A Landau-level droplet of five spin-polarized fermions at L = 16 with second-level Coulomb repulsion: bounds from smaller clusters

Five spin-polarized fermions in the plane are restricted to one Landau level, with orbitals of angular momentum 0, 1, 2, … and total angular momentum L = 16, which leaves 10 states. A pair of relative angular momentum m (odd) has the energy V_m = [(2m − 1)!!/(2m)!!] (8m − 3)(8m − 11)/[16(2m − 1)(2m − 3)], which is 1/r in the n = 1 level, scaled. Bound the least interaction energy E.

Bounds are rounded outwards (lower ones down, upper ones up), the certificate's constant down, and the first term of each S(x) up. Gaps come from the printed numbers.

The energy is Σ V_m n_m, where n_m ≥ 0 is the mean number of pairs with that m, so conditions on the n_m bound it from below. The m of the 10 pairs sum to 5/2 times the part of L that isn't in the centre of mass, so Σ m n_m ≤ 5·16/2 = 40, a mean m ≤ 4. The optimum, on the convex hull of V_m, is n₃ = 5 and n₅ = 5, with V₃ = 91/256 and V₅ = 1073/4096, so E ≥ 5·(91/256) + 5·(1073/4096) → 3.08.

The guiding-centre structure factor at wave number √x is a mean square. Averaged over directions, that says S(x) = 2.5 exp(x/2) + Σ n_m L_m(x) ≥ 0, with Laguerre's L_m. With the first term rounded up, that optimum has S(0.8) ≈ 3.73 + 5·(−0.525) + 5·(−0.571) ≈ −1.8. Imposing it at 19 points up to x = 5 gives 3.14, at n₁ ≈ 2.45, n₃ ≈ 0.385, n₅ ≈ 6.88 and n₇ ≈ 0.287 (rounded afterwards). The rounded certificate is V_m ≥ 0.5005 − 0.0367 m + 0.0809 L_m(0.8) + 0.00282 L_m(5) for m = 1, 3, …, 15, so E ≥ 10·0.5005 − 0.0367·40 − 0.0809·3.73 − 0.00282·30.46 ≥ 3.14.

Clusters give another bound. Let e_k(M) be the least energy of k particles with angular momentum M. Any k of the five have the same energy per pair as the whole, and a mean internal M ≤ 16(k − 1)/4, so the lower convex hull of e_k over all M ≤ 16 bounds that energy. Only M near the mean are listed, but the hull also takes in the others, bounded by diagonalization or by the hull for k − 1.
k = 3, mean M ≤ 8: for M = 3 to 13, e₃ ≥ 1.3212, 1.3212, 1.1699, 1.0775, 1.0704, 0.9849, 0.8801, 0.8801, 0.8495, 0.7437, 0.7437. The one internal state at M = 6 has (9 V₁ + 30 V₃ + 9 V₅)/16. The hull rests on M = 6 and 9, so E ≥ (10/3)·[(1/3)·1.0775 + (2/3)·0.8801] ≥ 3.15.
k = 4, mean M ≤ 12: for M = 7 to 16, e₄ ≥ 2.485, 2.3342, 2.2028, 2.099, 2.099, 1.9828, 1.8956, 1.8069, 1.8069, 1.7238. The hull rests on M = 10 and 14, so E ≥ (10/6)·[(1/2)·2.099 + (1/2)·1.8069] ≥ 3.25.

From above, the best single configuration, in the orbitals 1, 2, 3, 4, 6, has n₁, n₃, …, n₁₅ ≈ 3.15, 2.75, 2.30, 1.31, 0.49, 0, 0, 0 and, from all its unrounded n_m, E ≤ 3.44. Diagonalization gives 3.30, 2.23, 2.33, 1.02, 0.68, 0.38, 0.08, 0 and E ≤ 3.38.
bound | largest matrix | E ≥ | gap/3.38 | time
pairs | 1 | 3.08 | 8.9% | –
pairs and S(x) | 1 | 3.14 | 7.1% | 2 ms
k = 3 | 14 | 3.15 | 6.8% | 10 ms
k = 4 | 23 | 3.25 | 3.8% | 10 ms

For L = 13 to 18, the best of these methods, rerun at each L, put E in [3.53, 3.63], [3.43, 3.52], [3.34, 3.39], [3.25, 3.38], [3.16, 3.30], [3.07, 3.18]. So it falls strictly on reaching L = 14 and 15, where the lowest state can't be a centre-of-mass excitation.